Certifying the spin gap of a 10-site piece of the triangular lattice in the extended Hubbard model

The sites, with one orbital each, lie on a triangular grid:

   1   2   3
 4   5   6   7   8
       9      10

The 16 nearest-neighbour bonds are 1–2–3, 4–5–6–7–8, 1–4, 1–5, 2–5, 2–6, 3–6, 3–7, 5–9, 6–9, 7–10 and 8–10. The Hamiltonian is H = −t Σ hᵢⱼ + U Σ nᵢ↑nᵢ↓ + V Σ (nᵢ − 1)(nⱼ − 1), where hᵢⱼ = Σσ (c†ᵢσ cⱼσ + h.c.) hops along a bond. Here t = 1, U = 4 and V = 1 on the bonds, so energies are in units of t.

For nine electrons in this finite lattice model, E(S) is the lowest energy with total spin S. Which spin lies lowest, and by how much?

Bounds are rounded outwards (lower ones down, upper ones up). Gaps and percentages come from the rounded numbers.

The one-electron levels are −3.647521, −2.247234, −1.195502, −0.628030, 0.331567, 1, 1.226832, 1.287379, 1.776050 and 2.096457, so nine free electrons leave an open shell, with one in the orbital at 0.331567. Site by site, the frontier orbital is (0.13, 0.51, −0.29, −0.63, 0.08, −0.09, −0.32, 0.24, 0.05, 0.24) at 0.331567. The table has the first four of the five possible spins.

S | multiplets | free electrons | E(S) ≤ (Lanczos vector)
1/2 | 27,720 | −15.11 | −10.330
3/2 | 19,800 | −13.48 | −9.116
5/2 | 4,950 | −11.05 | −7.790
7/2 | 440 | −7.52 | −5.738

The trial states suggest Δ = E(3/2) − E(1/2) ≈ 1.214, but a positive lower bound on Δ needs a lower bound on E(3/2) above −10.330. We minimize ⟨H⟩ over moments for which ⟨A†B⟩ is a positive semidefinite matrix, and verify the dual solution in interval arithmetic. The sector enters as ⟨A†Z⟩ = 0 for Z = Σnᵢ − 9 and the total Sᶻ − S and S⁺, which annihilate a multiplet's top state. Moments are averaged over the symmetry (8↔10). Rung 0 draws A and B from 1, cᵢσ, nᵢ, nᵢ↑nᵢ↓, cᵢ↑cᵢ↓ and the spins Sᵢ, and each later rung adds a family, all together with adjoints, spin-rotated images and i ↔ j.

rung | added | moments | seconds | E(1/2) ≥ | E(3/2) ≥ | Δ ≥ | Δ ≤
0 | – | 505 and 505 | 0.3 | −15.576 | −13.965 | −3.635 | 6.460
1 | nᵢ↓cᵢ↑ on the 10 sites | 725 and 725 | 0.4 | −12.455 | −11.460 | −1.130 | 3.339
2 | c†ᵢσ cⱼσ′ and cᵢσ cⱼσ′ on the 16 bonds | 2917 and 2917 | 15 | −11.077 | −9.984 | 0.346 | 1.961
3 | Sᶻᵢcⱼ↑ + S⁻ᵢcⱼ↓ on the 16 bonds | 4226 and 4226 | 41 | −10.844 | −9.804 | 0.526 | 1.728

Rung 2 is the first to prove Δ > 0, and the last bracket is 99% as wide as the expected gap. For the other spins, rung 1 without the condition on S⁺ gives E(S) ≥ −9.689 for all S ≥ 5/2. So the ground state is a doublet, and these bounds put every other spin at least 0.526 higher. The differences of each rung's two lower bounds, 0.995, 1.093 and 1.040 from rung 1 on, are only estimates. At rung 1, a rotation-invariant mixture with only ⟨S²⟩ ≥ 15/4 has 386 moments and gives E(3/2) ≥ −12.577, a loss of 1.117. Keeping Sᶻ = 3/2 but dropping the condition on S⁺ gives −11.460, with no loss at these digits.

Some uncertified moments at rung 3, beside the symmetry-averaged trial states', are:

moment | S = 1/2, optimum | S = 1/2, trial | S = 3/2, optimum | S = 3/2, trial
⟨Sᶻ₁⟩ | −0.026 | −0.068 | 0.109 | −0.077
⟨Sᶻ₂⟩ | 0.140 | 0.204 | 0.219 | 0.290
⟨Sᶻ₃⟩ | 0.011 | −0.026 | 0.174 | 0.227
⟨Sᶻ₄⟩ | 0.215 | 0.258 | 0.259 | 0.249
⟨Sᶻ₅⟩ | −0.008 | −0.013 | 0.033 | 0.017
⟨Sᶻ₆⟩ | −0.002 | −0.005 | 0.044 | −0.035
⟨Sᶻ₇⟩ | 0.075 | 0.100 | 0.050 | −0.065
⟨Sᶻ₈⟩ | 0.035 | 0.018 | 0.171 | 0.398
⟨h₁₂⟩ | 0.949 | 0.961 | 0.744 | 0.835
⟨h₁₄⟩ | 1.003 | 1.070 | 0.807 | 1.104
⟨h₁₅⟩ | 0.769 | 0.745 | 0.759 | 0.851
⟨h₂₃⟩ | 0.908 | 0.857 | 0.638 | 0.362
⟨h₂₅⟩ | 0.482 | 0.450 | 0.654 | 0.690
⟨h₂₆⟩ | 0.482 | 0.413 | 0.584 | 0.417
⟨h₃₆⟩ | 0.827 | 0.866 | 0.803 | 0.821
⟨h₃₇⟩ | 0.945 | 1.044 | 0.836 | 1.042
electrons per orbital at −0.628030 | 1.777 | 1.821 | 1.242 | 1.356
electrons per orbital at 0.331567 | 0.994 | 1.002 | 0.972 | 0.962
electrons per orbital at 1.000000 | 0.177 | 0.120 | 0.481 | 1.000
electrons per orbital at 1.226832 | 0.130 | 0.122 | 0.354 | 0.127
electrons per orbital at 1.287379 | 0.129 | 0.113 | 0.375 | 0.123

For other values of V the first rungs give these lower bounds on Δ.

V | E(1/2) ≤ | E(3/2) ≤ | difference | rung 1 | rung 2
0 | −9.276 | −8.323 | 0.953 | −0.293 | 0.134
0.5 | −9.761 | −8.688 | 1.073 | −0.689 | 0.245
2 | −11.849 | −10.366 | 1.483 | −2.334 | 0.515
4 | −20.764 | −17.678 | 3.086 | −3.410 | 1.385